The hyperfine ground state of an organic radical with 9 nuclei

A spin 1/2, S₁, has H = Σ A S₁·I (model values, MHz) with 2 × ¹³C (I = 1/2, A = 40), 1 × ¹⁴N (I = 1, A = 15) and 6 × ¹⁹F (I = 1/2, A = 8). Bound the lowest energy E₀.

Bounds are rounded outwards (lower ones down, upper ones up), term by term in the sums for δ. Errors come from the printed bounds.

E₀ is at least the sum of the minima of H's parts, and for spins a ≤ b a dot product lies between −a(b+1) and ab. Nucleus by nucleus, E₀ ≥ −2×40×(1/2)×(1/2 + 1) − 15×(1/2)×(1 + 1) − 6×8×(1/2)×(1/2 + 1) = −111.

Call the groups' total spins S₂ to S₄. A star of bonds has no sign problem, so by Perron–Frobenius the ground state has each at its largest size, K = 2×1/2 = 1 for S₂, 1 for S₃ and 6×1/2 = 3 for S₄. Lieb–Mattis gives its total spin, S = |1 + 1 + 3 − 1/2| = 9/2. The collinear state gives E₀ ≤ −(1/2)×(40×1 + 15×1 + 8×3) = −39.5, and group by group E₀ ≥ −40×(1/2)×(1 + 1) − 15×(1/2)×(1 + 1) − 8×(1/2)×(3 + 1) = −71.

Slice the couplings into nested layers, each with one coupling to a sum of spins S(…):
  25 S₁·S₂ ≥ −25×(1/2)×(1 + 1) = −25
  7 S₁·S(2,3) ≥ −7×(1/2)×(2 + 1) = −10.5
  8 S₁·S(2,3,4) ≥ −8×(1/2)×(5 + 1) = −24
So E₀ ≥ −59.5.

For spin 1/2 and A > 0 the ground state has every group up and the central spin down, mixed with single flip-flops. Its energy is −ΣAK/2 − δ, where the secular equation reads δ = Σ A²K/(2ΣAK + 2δ − A). Here 2ΣAK = 158 and A²K = 40²×1 = 1600, 15²×1 = 225, 8²×3 = 192. The right side falls with δ, so upper and lower bounds alternate, starting from half the largest A:
  δ ≤ 20 gives δ ≥ 1600/158 + 225/183 + 192/190 ≥ 10.12 + 1.22 + 1.01 = 12.35
  δ ≥ 12.35 gives δ ≤ 1600/142.7 + 225/167.7 + 192/174.7 ≤ 11.22 + 1.35 + 1.1 = 13.67
  δ ≤ 13.67 gives δ ≥ 1600/145.34 + 225/170.34 + 192/177.34 ≥ 11.008 + 1.32 + 1.082 = 13.41
  δ ≥ 13.41 gives δ ≤ 1600/144.82 + 225/169.82 + 192/176.82 ≤ 11.049 + 1.325 + 1.086 = 13.46
So E₀ ≥ −(158/4 + 13.46) = −52.96, and E₀ ≤ −52.91.

From above, couple spins of sizes a and b to c (a ⊗ b → c), step by step. In a coupled state Sᵢ acts as gᵢS(X) (projection theorem), with g = 1 at first. Joining X to Y adds the energy G times the product S(X)·S(Y), where G = Σ A gᵢgⱼ over the bonds between them:
  Align S(2,3) to 2: g = 1/2.
  S₁ with S(2,3), 1/2 ⊗ 2 → 3/2: product (3.75 − 0.75 − 6)/2 = −1.5, G = 40×(1/2) + 15×(1/2) = 27.5, energy −41.25; g scales by (0.75 − 1.5)/3.75 = −1/5 and 6/5.
  S(1,2,3) with S₄, 3/2 ⊗ 3 → 9/2: product (24.75 − 3.75 − 12)/2 = 4.5, G = 8×(−1/5) = −1.6, energy −7.2.
So E₀ ≤ −41.25 − 7.2 = −48.45, with S = 9/2.

Diagonalizing 4 states certifies −52.9515 ≤ E₀ ≤ −52.9514 MHz. Measured from the upper end, and relative to the 13.4514 that it gains below the collinear state, the errors are 432% for nuclei, 134% for groups, 49% for layers, 0.064% for δ's lower bound on E₀ and 33% for the coupled state. At total Sᶻ = 9/2, ⟨Sᶻ⟩ ≈ −0.347 for S₁, 0.871 for S₂, 0.987 for S₃ and 2.990 for S₄, which add up to it apart from rounding.